The magnetization curve of a spin-½ Heisenberg strip with three sites, one triangle and one hexagon per cell

Each cell n ∈ ℤ has spins aₙ, bₙ and cₙ of length ½ (ħ = 1), and

H = H₀ − h Sᶻ_total, with H₀ = Σₙ [aₙ·bₙ + aₙ·aₙ₊₁ + 0.5 aₙ·bₙ₊₁ + bₙ·cₙ₊₁ + cₙ·aₙ₊₂].

Bound M, the ground state's Sᶻ per cell, for h ≥ 0.

Bounds on energies, M and h are rounded outwards (lower ones down, upper ones up). Widths come from the printed bounds.

Let e(h) be the ground-state energy per cell. At h = 2.4, the translates of

K = 0.2 a₁·b₁ + 0.8 a₂·b₂ + 0.6 a₁·a₂ + 0.4 a₂·a₃ + 0.5 a₁·b₂ + b₁·c₂ + c₁·a₃ − 0.6 aᶻ₁ − aᶻ₂ − 0.8 aᶻ₃ − 1.4 bᶻ₁ − bᶻ₂ − 1.5 cᶻ₁ − 0.9 cᶻ₂

add up to H. The lowest sectors of K begin at −2.732 for total Sᶻ = ½ (35 states), −2.8621 for 3/2 (21), −2.849 for 5/2 (7) and −2.475 for 7/2 (1). So e(2.4) ≥ −2.863.

Below, L ≤ e comes in the same way from clusters of up to ten spins, with the best added operator that cancels between translates. These are separate certificates, which are not printed, and L(2.4) = −2.79 improves on the bound from K. A matrix-product state with ⟨H₀⟩ ≤ ε and magnetization m (both rounded safely) gives e ≤ U = ε − hm, rounded up. Reversing all spins shows that M ≥ 0 for h > 0. A ground state at h is a trial state at h′, so (h′ − h)M ≤ U(h) − L(h′), and the best h′ on each side gives the last column. A cluster certificate proves M = 1.5 for h > 3.415.

h | ε | m | U | L | proved M
0 | −1.4467 | 0 | −1.4467 | −1.557 | within ±0.24
0.3 | −1.4346 | 0.0736 | −1.4566 | −1.565 | 0 to 0.34
0.6 | −1.3831 | 0.187 | −1.4953 | −1.596 | 0 to 0.46
0.9 | −1.275 | 0.3294 | −1.5714 | −1.656 | 0.01 to 0.64
1.2 | −1.0415 | 0.5508 | −1.7024 | −1.769 | 0.17 to 0.83
1.5 | −0.7805 | 0.7444 | −1.8971 | −1.954 | 0.42 to 0.99
1.8 | −0.4778 | 0.9287 | −2.1494 | −2.199 | 0.65 to 1.07
2.1 | −0.3062 | 1.0176 | −2.4431 | −2.49 | 0.81 to 1.13
2.4 | −0.1636 | 1.081 | −2.758 | −2.79 | 0.93 to 1.21
2.7 | 0.0142 | 1.1506 | −3.0924 | −3.119 | 1.00 to 1.28
3 | 0.2531 | 1.2343 | −3.4498 | −3.481 | 1.10 to 1.36
3.3 | 0.6319 | 1.354 | −3.8363 | −3.855 | 1.19 to 1.47
3.6 | 1.125 | 1.5 | −4.275 | −4.275 | 1.5

The trial magnetization rises at every step of this grid until it saturates.

At h = 1.8, the rows 1.5 and 2.4 give (−1.954 + 2.1494)/0.3 ≤ M ≤ (−2.1494 + 2.79)/0.6. That interval depends on the cluster (a run of sites in the order a₁, b₁, c₁, a₂, …) as follows. The row a₁…a₃ beats the −2.863 of K on the same cluster, because K has only simple weights and no other added operator.

best of up to three clusters of each length, by the sum of both L | L(1.5) | L(2.4) | M(1.8) | width, as a part of saturation | time
a₁…a₃ | −2.134 | −2.83 | 0.05 to 1.14 | 73% | 0.2 s
c₁…a₄ | −2.028 | −2.819 | 0.40 to 1.12 | 48% | 0.5 s
c₁…b₄ | −2.022 | −2.816 | 0.42 to 1.12 | 47% | 2 s
first table (up to 10 spins) | −1.954 | −2.79 | 0.65 to 1.07 | 28% | 9 s

The rounded table can't prove an exactly flat plateau, but it limits how wide one can be. A state of magnetization M has ⟨H₀⟩ ≥ L + hM for every row of the first table. To be a ground state it must lie at or below every trial energy, which is possible only between the fields listed here for chosen values of M.

M | ⟨H₀⟩ ≥ | lowest h | highest h
0 | −1.557 | 0 | (−1.275 + 1.557)/0.3294 ≤ 0.86
1/2 | −1.169 | (−1.169 + 1.3831)/(0.5 − 0.187) ≥ 0.68 | (−0.7805 + 1.169)/(0.7444 − 0.5) ≤ 1.59
1 | −0.39 | (−0.39 + 0.7805)/(1 − 0.7444) ≥ 1.52 | (0.0142 + 0.39)/(1.1506 − 1) ≤ 2.69